A lower bound worked in full for chlorosilylene (HSiCl) with Si–Cl at 3 Å, (4e, 4o)

The model geometry is Cs, with these bond lengths in Å: Si–Cl 2.09; Si–H 1.54. Angle: H–Si–Cl 95°. From there Si–Cl is set to 3 Å, the pieces moving rigidly. H is the Coulomb Hamiltonian of 4 electrons in the 4 natural orbitals of a ¹A′ CASSCF/cc-pVDZ solution, with 14 inner orbitals (11 a′, 3 a″) kept full.

Orbitals (Cs labels; main atomic weights):
1 (a′): σ(Si–Cl); Si 3s 49%, Cl 3p 32%
2 (a′): mixed; Cl 3p 43%, Si 3p 32%
3 (a′): σ*(Si–Cl); Si 3p 68%, Cl 3p 24%
4 (a″): Si 3pπ

With E_pq = Σ_σ a†_pσ a_qσ, and leaving out the constant energy of the nuclei and inner orbitals, H = Σ h_pq E_pq + ½ Σ (pq|rs)(E_pq E_rs − δ_qr E_ps). The integrals below, rounded to whole millihartrees (mEh), define this finite model, whose lower bounds say nothing about the continuum. Those not related to them by permutation symmetry are zero.
h₁₁ = −1360, h₂₂ = −1226, h₃₃ = −1072, h₄₄ = −1107, h₁₂ = −63, h₁₃ = 58, h₂₃ = 13
(11|11) = 349, (22|22) = 320, (33|33) = 348, (44|44) = 454, (11|22) = 310, (11|33) = 333, (11|44) = 334, (22|33) = 310, (22|44) = 308, (33|44) = 295
(12|12) = 105, (13|13) = 70, (14|14) = 58, (23|23) = 81, (24|24) = 49, (34|34) = 14
(11|12) = 12, (11|13) = −32, (11|23) = −10, (12|13) = −30, (12|22) = 4, (12|23) = 79, (12|33) = −21, (12|44) = 106, (13|22) = 20, (13|23) = −31, (13|33) = −16, (13|44) = −40, (14|24) = 50, (22|23) = −11, (23|33) = −24, (23|44) = 63, (24|34) = 9

Enclose its lowest singlet energy E by a trial state and a certificate short enough to check.

Energy bounds are rounded outwards (lower ones down, upper ones up), and floors on eigenvalues and the certificate's constant are rounded down. Gaps come from the printed energies.

The determinant Φ with occupations |2200⟩ has E₀ = 2h₁₁ + 2h₂₂ + (11|11) + (22|22) + 4(11|22) − 2(12|12) = −3473. These orthogonal functions have its spin:
E₃₂²Φ/2, with coupling to Φ (23|23) = 81, lies −2h₂₂ + 2h₃₃ − (22|22) + (33|33) − 4(11|22) + 4(11|33) + 2(12|12) − 2(13|13) = 498 above it
E₄₁E₄₂Φ, with squared norm 2 and coupling to Φ 2(14|24) = 100
E₄₁²Φ/2, with coupling to Φ (14|14) = 58
E₄₂²Φ/2, with coupling to Φ (24|24) = 49
E₃₁E₃₂Φ, with squared norm 2 and coupling to Φ 2(13|23) = −62
On Φ and these, H − E₀ has the lower triangle [0; 81, 498; 100, 0, 1438; 58, 0, −206, 715; 49, 14, −222, 105, 562; −62, 124, 28, 0, 0, 1282]. The coefficients 1, −0.16, −0.09, −0.09, −0.1, 0.06 give E ≤ −3473 − 38.8551/1.0671 ≤ −3509.41. Full CI, which is numerically exact, gives E ≤ −3516.334, so the correlation energy E₀ − E is 43.334 mEh.

On 4 electrons, H is a sum over pairs of K = (h + h′)/3 + v, where h and h′ act on the pair's two electrons and v is their repulsion. A singlet has on average 3 singlet and 3 triplet pairs. Each costs at least K's lowest eigenvalue for its spin (the D condition). The normalized pair 11 has 2×(−1360)/3 + 349 = −557.7, and 12 has (−1360 − 1226)/3 + 310 ± 105. Here are K's blocks, as rounded lower triangles, each with a floor on its eigenvalues that was proved by exact elimination.
Singlet 11, 12, 13, 22, 23, 33, 44: [−557.7; −12.7, −447.0; −17.9, −35.7, −407.7; 105.0, −24.0, 111.7, −497.3; −42.4, 118.3, −73.0, −9.4, −375.0; 70.0, −43.8, 4.7, 81.0, −27.8, −366.7; 58.0, 70.7, 0, 49.0, 12.7, 14.0, −284.0] ≥ −674.2
Singlet 14, 24, 34: [−430.3; 135.0, −420.7; −20.7, 76.3, −417.3] ≥ −588.5
Triplet 12, 13, 23: [−657.0; 24.3, −547.7; 39.7, −11.0, −537.0] ≥ −674.5
Triplet 14, 24, 34: [−546.3; 35.0, −518.7; −20.7, 58.3, −445.3] ≥ −589.4
So E ≥ −3×674.2 − 3×674.5 = −4046.1, a gap of 1223% of the correlation energy.

Holes give the Q condition. The full shell has the Fock elements F₁₁ = −1360 + 349 + 2×310 − 105 + 2×333 − 70 + 2×334 − 58 = 710, F₂₂ = −1226 + 320 + 2×310 − 105 + 2×310 − 81 + 2×308 − 49 = 715, F₃₃ = −1072 + 348 + 2×333 − 70 + 2×310 − 81 + 2×295 − 14 = 987, F₄₄ = −1107 + 454 + 2×334 − 58 + 2×308 − 49 + 2×295 − 14 = 1100, F₁₂ = 104, F₁₃ = −109 and F₂₃ = 105, and the energy tr(h + F) = −1253. Its 4 holes have −F for h and the same repulsion, and form 3 singlet and 3 triplet pairs.
Singlet 11, 12, 13, 22, 23, 33, 44: [−124.3; −32.1, −60.0; 6.1, −75.0, −162.7; 105.0, −43.4, 111.7, −156.7; −42.4, 135.3, −86.7, −65.1, −176.3; 70.0, −43.8, 28.8, 81.0, −83.4, −310.0; 58.0, 70.7, 0, 49.0, 12.7, 14.0, −279.3] ≥ −370.2
Singlet 14, 24, 34: [−211.3; 121.3, −248.0; −3.7, 37.0, −386.7] ≥ −405.7
Triplet 12, 13, 23: [−270.0; −15.0, −302.7; 22.7, −24.7, −338.3] ≥ −353.4
Triplet 14, 24, 34: [−327.3; 21.3, −346.0; −3.7, 19.0, −414.7] ≥ −420.6
So E ≥ −1253 − 3×405.7 − 3×420.6 = −3731.9, a gap of 497%.

Subtracting squares first does better. Let γ_pq = ⟨E_pq⟩ and Γ_pq,rs = Σ_στ ⟨a†_pσ a†_qτ a_sτ a_rσ⟩ = Γ_qp,sr = Γ_rs,pq in a real state, so that ⟨H⟩ = Σ h_pq γ_pq + ½ Σ (pr|qs) Γ_pq,rs. ‖B‖² is ⟨B†B⟩ summed over any spin components, P†_pq = a†_p↑a†_q↓ + a†_q↑a†_p↓ (one term if p = q), and σ_pq = a†_p σ a_q with Pauli's matrices.
s₁ = ‖P†₁₁ + 0.92P†₂₂ + 0.33P†₁₃ + 0.31P†₃₃‖² = 2.1603 − 1.1089γ₁₁ − 0.8464γ₂₂ − 0.205γ₃₃ − 0.8646γ₁₃ + 0.5Γ₁₁,₁₁ + 0.1089Γ₁₃,₁₃ + 0.1089Γ₁₃,₃₁ + 0.4232Γ₂₂,₂₂ + 0.04805Γ₃₃,₃₃ + 0.66Γ₁₁,₁₃ + 0.92Γ₁₁,₂₂ + 0.31Γ₁₁,₃₃ + 0.6072Γ₁₃,₂₂ + 0.2046Γ₁₃,₃₃ + 0.2852Γ₂₂,₃₃
s₂ = ‖P†₁₃ − 0.64P†₁₂ − 0.64P†₂₃‖² = 3.6384 − 1.4096γ₁₁ − 0.8192γ₂₂ − 1.4096γ₃₃ + 1.28γ₁₂ − 0.8192γ₁₃ + 1.28γ₂₃ + 0.4096Γ₁₂,₁₂ + 0.4096Γ₁₂,₂₁ + Γ₁₃,₁₃ + Γ₁₃,₃₁ + 0.4096Γ₂₃,₂₃ + 0.4096Γ₂₃,₃₂ − 1.28Γ₁₂,₁₃ + 0.8192Γ₁₂,₂₃ − 1.28Γ₁₂,₃₁ + 0.8192Γ₁₂,₃₂ − 1.28Γ₁₃,₂₃ − 1.28Γ₁₃,₃₂
s₃ = ‖E₂₃ + 0.75E₁₂ + 0.28E₄₄ + 0.2E₃₂‖² = 0.6025γ₂₂ + γ₃₃ + 0.0784γ₄₄ + 0.5625Γ₁₂,₂₁ + 1.04Γ₂₃,₃₂ + 0.0784Γ₄₄,₄₄ + 0.3Γ₁₂,₂₃ + 1.5Γ₁₃,₂₂ + 0.42Γ₁₄,₂₄ + 0.4Γ₂₂,₃₃ + 0.672Γ₂₄,₃₄
s₄ = ‖P†₁₂ − 0.93P†₂₂ + 0.74P†₂₃ − 0.32P†₃₃‖² = 4.0625 − γ₁₁ − 2.4125γ₂₂ − 0.65γ₃₃ + 1.86γ₁₂ − 1.48γ₁₃ + 1.85γ₂₃ + Γ₁₂,₁₂ + Γ₁₂,₂₁ + 0.43245Γ₂₂,₂₂ + 0.5476Γ₂₃,₂₃ + 0.5476Γ₂₃,₃₂ + 0.0512Γ₃₃,₃₃ − 1.86Γ₁₂,₂₂ + 1.48Γ₁₂,₂₃ + 1.48Γ₁₂,₃₂ − 0.64Γ₁₂,₃₃ − 1.3764Γ₂₂,₂₃ + 0.2976Γ₂₂,₃₃ − 0.4736Γ₂₃,₃₃
s₅ = ‖P†₁₄ + 0.89P†₂₄‖² = 3.5842 − γ₁₁ − 0.7921γ₂₂ − 1.7921γ₄₄ − 1.78γ₁₂ + Γ₁₄,₁₄ + Γ₁₄,₄₁ + 0.7921Γ₂₄,₂₄ + 0.7921Γ₂₄,₄₂ + 1.78Γ₁₄,₂₄ + 1.78Γ₁₄,₄₂
s₆ = ‖P†₁₁ − 0.64P†₁₂ − 0.55P†₂₃ + 0.31P†₃₃‖² = 2.5203 − 1.4096γ₁₁ − 0.7121γ₂₂ − 0.3986γ₃₃ + 1.28γ₁₂ − 0.704γ₁₃ + 0.341γ₂₃ + 0.5Γ₁₁,₁₁ + 0.4096Γ₁₂,₁₂ + 0.4096Γ₁₂,₂₁ + 0.3025Γ₂₃,₂₃ + 0.3025Γ₂₃,₃₂ + 0.04805Γ₃₃,₃₃ − 1.28Γ₁₁,₁₂ − 1.1Γ₁₁,₂₃ + 0.31Γ₁₁,₃₃ + 0.704Γ₁₂,₂₃ + 0.704Γ₁₂,₃₂ − 0.3968Γ₁₂,₃₃ − 0.341Γ₂₃,₃₃
s₇ = ‖σ₁₁ + 0.4σ₁₃‖² = 3γ₁₁ + 0.48γ₃₃ + 2.4γ₁₃ − 3Γ₁₁,₁₁ − 0.32Γ₁₃,₁₃ − 0.16Γ₁₃,₃₁ − 2.4Γ₁₁,₁₃
s₈ = ‖σ₄₄‖² = 3γ₄₄ − 3Γ₄₄,₄₄
s₉ = ‖P†₁₃ − 0.72P†₁₁ + 0.45P†₂₂ − 0.05P†₃₃‖² = 2.7234 − 1.5184γ₁₁ − 0.2025γ₂₂ − 1.0025γ₃₃ + 1.54γ₁₃ + 0.2592Γ₁₁,₁₁ + Γ₁₃,₁₃ + Γ₁₃,₃₁ + 0.10125Γ₂₂,₂₂ + 0.00125Γ₃₃,₃₃ − 1.44Γ₁₁,₁₃ − 0.324Γ₁₁,₂₂ + 0.036Γ₁₁,₃₃ + 0.9Γ₁₃,₂₂ − 0.1Γ₁₃,₃₃ − 0.0225Γ₂₂,₃₃
s₁₀ = ‖P†₂₄ − 0.89P†₁₄‖² = 3.5842 − 0.7921γ₁₁ − γ₂₂ − 1.7921γ₄₄ + 1.78γ₁₂ + 0.7921Γ₁₄,₁₄ + 0.7921Γ₁₄,₄₁ + Γ₂₄,₂₄ + Γ₂₄,₄₂ − 1.78Γ₁₄,₂₄ − 1.78Γ₁₄,₄₂

In ⟨H⟩ − 105s₁ − 43s₂ − 51s₃ − 42s₄ − 65.5s₅ − 50s₆ − 10.1s₇ − 22s₈ − 11s₉ − 7.8s₁₀, these coefficients change:
constant: −2.1603×105 − 3.6384×43 − 4.0625×42 − 3.5842×65.5 − 2.5203×50 − 2.7234×11 − 3.5842×7.8 ≥ −972.61
γ₁₁: −1360 + 1.1089×105 + 1.4096×43 + 42 + 65.5 + 1.4096×50 − 3×10.1 + 1.5184×11 + 0.7921×7.8 ≈ −1012.39
γ₂₂: −1226 + 0.8464×105 + 0.8192×43 − 0.6025×51 + 2.4125×42 + 0.7921×65.5 + 0.7121×50 + 0.2025×11 + 7.8 ≈ −933.79
γ₃₃: −1072 + 0.205×105 + 1.4096×43 − 51 + 0.65×42 + 0.3986×50 − 0.48×10.1 + 1.0025×11 ≈ −987.45
γ₄₄: −1107 − 0.0784×51 + 1.7921×65.5 − 3×22 + 1.7921×7.8 ≈ −1045.64
γ₁₂: −126 − 1.28×43 − 1.86×42 + 1.78×65.5 − 1.28×50 − 1.78×7.8 ≈ −220.45
γ₁₃: 116 + 0.8646×105 + 0.8192×43 + 1.48×42 + 0.704×50 − 2.4×10.1 − 1.54×11 ≈ 298.19
γ₂₃: 26 − 1.28×43 − 1.85×42 − 0.341×50 = −123.79
Γ₁₁,₁₁: 174.5 − 0.5×105 − 0.5×50 + 3×10.1 − 0.2592×11 ≈ 124.45
Γ₁₂,₁₂: 310 − 0.4096×43 − 42 − 0.4096×50 ≈ 229.91
Γ₁₂,₂₁: 105 − 0.4096×43 − 0.5625×51 − 42 − 0.4096×50 ≈ −3.78
Γ₁₃,₁₃: 333 − 0.1089×105 − 43 + 0.32×10.1 − 11 ≈ 270.8
Γ₁₃,₃₁: 70 − 0.1089×105 − 43 + 0.16×10.1 − 11 ≈ 6.18
Γ₁₄,₁₄: 334 − 65.5 − 0.7921×7.8 ≈ 262.32
Γ₁₄,₄₁: 58 − 65.5 − 0.7921×7.8 ≈ −13.68
Γ₂₂,₂₂: 160 − 0.4232×105 − 0.43245×42 − 0.10125×11 ≈ 96.29
Γ₂₃,₂₃: 310 − 0.4096×43 − 0.5476×42 − 0.3025×50 ≈ 254.26
Γ₂₃,₃₂: 81 − 0.4096×43 − 1.04×51 − 0.5476×42 − 0.3025×50 ≈ −27.78
Γ₂₄,₂₄: 308 − 0.7921×65.5 − 7.8 ≈ 248.32
Γ₂₄,₄₂: 49 − 0.7921×65.5 − 7.8 ≈ −10.68
Γ₃₃,₃₃: 174 − 0.04805×105 − 0.0512×42 − 0.04805×50 − 0.00125×11 ≈ 164.39
Γ₄₄,₄₄: 227 − 0.0784×51 + 3×22 ≈ 289
Γ₁₁,₁₂: 24 + 1.28×50 = 88
Γ₁₁,₁₃: −64 − 0.66×105 + 2.4×10.1 + 1.44×11 = −93.22
Γ₁₁,₂₂: 105 − 0.92×105 + 0.324×11 ≈ 11.96
Γ₁₁,₂₃: −60 + 1.1×50 = −5
Γ₁₁,₃₃: 70 − 0.31×105 − 0.31×50 − 0.036×11 ≈ 21.55
Γ₁₂,₁₃: −20 + 1.28×43 = 35.04
Γ₁₂,₂₂: 8 + 1.86×42 = 86.12
Γ₁₂,₂₃: 158 − 0.8192×43 − 0.3×51 − 1.48×42 − 0.704×50 ≈ 10.11
Γ₁₂,₃₁: −60 + 1.28×43 = −4.96
Γ₁₂,₃₂: 40 − 0.8192×43 − 1.48×42 − 0.704×50 ≈ −92.59
Γ₁₂,₃₃: −62 + 0.64×42 + 0.3968×50 = −15.28
Γ₁₃,₂₂: 158 − 0.6072×105 − 1.5×51 − 0.9×11 ≈ 7.84
Γ₁₃,₂₃: −42 + 1.28×43 = 13.04
Γ₁₃,₃₂: −62 + 1.28×43 = −6.96
Γ₁₃,₃₃: −32 − 0.2046×105 + 0.1×11 ≈ −52.38
Γ₁₄,₂₄: 212 − 0.42×51 − 1.78×65.5 + 1.78×7.8 ≈ 87.87
Γ₁₄,₄₂: 100 − 1.78×65.5 + 1.78×7.8 ≈ −2.71
Γ₂₂,₂₃: −22 + 1.3764×42 ≈ 35.81
Γ₂₂,₃₃: 81 − 0.2852×105 − 0.4×51 − 0.2976×42 + 0.0225×11 ≈ 18.4
Γ₂₃,₃₃: −48 + 0.4736×42 + 0.341×50 ≈ −11.06
Γ₂₄,₃₄: 126 − 0.672×51 ≈ 91.73
Sharing each, unrounded, among its equal moments gives new integrals, and a new K.
Singlet 11, 12, 13, 22, 23, 33, 44: [−426.03; 10.26, −422.60; 4.37, −5.59, −389.64; 11.96, 8.93, 5.55, −429.95; −3.54, 8.46, −33.70, −3.86, −413.93; 21.55, −10.80, 33.24, 18.40, −37.00, −329.53; 58.00, 70.71, 0, 49.00, 12.73, 14.00, −119.09] ≥ −440.35
Singlet 14, 24, 34: [−437.37; 5.84, −422.17; 9.70, 34.23, −368.70] ≥ −439.85
Triplet 12, 13, 23: [−415.04; −0.63, −402.00; 1.65, −26.74, −358.37] ≥ −415.13
Triplet 14, 24, 34: [−410.01; 8.55, −400.81; 9.70, 16.23, −396.70] ≥ −415.12
So E ≥ −972.61 − 3×440.35 − 3×415.13 = −3539.05, a gap of 52%, and with the short trial state −3539.05 ≤ E ≤ −3509.41.

What each square buys, with the weights optimized afresh each time:
square | E ≥ with those up to it | E ≥ with all but it
s₁ | −3899 | −3719
s₂ | −3798 | −3599.5
s₃ | −3713.4 | −3613.8
s₄ | −3693.1 | −3666.3
s₅ | −3645.4 | −3604.0
s₆ | −3611.2 | −3599.4
s₇ | −3559.2 | −3593.3
s₈ | −3546.4 | −3549.3
s₉ | −3539.9 | −3545.8
s₁₀ | −3537.7 | −3539.9

A semidefinite program over all squares of aa, a†a† and a†a (DQG) certifies −3517.211 (a gap of 2.0%, in 0.02 s). Adding T1 and T2′, the sums of two squares of cubic operators whose three-electron terms cancel, gives −3516.335 (exact but for rounding).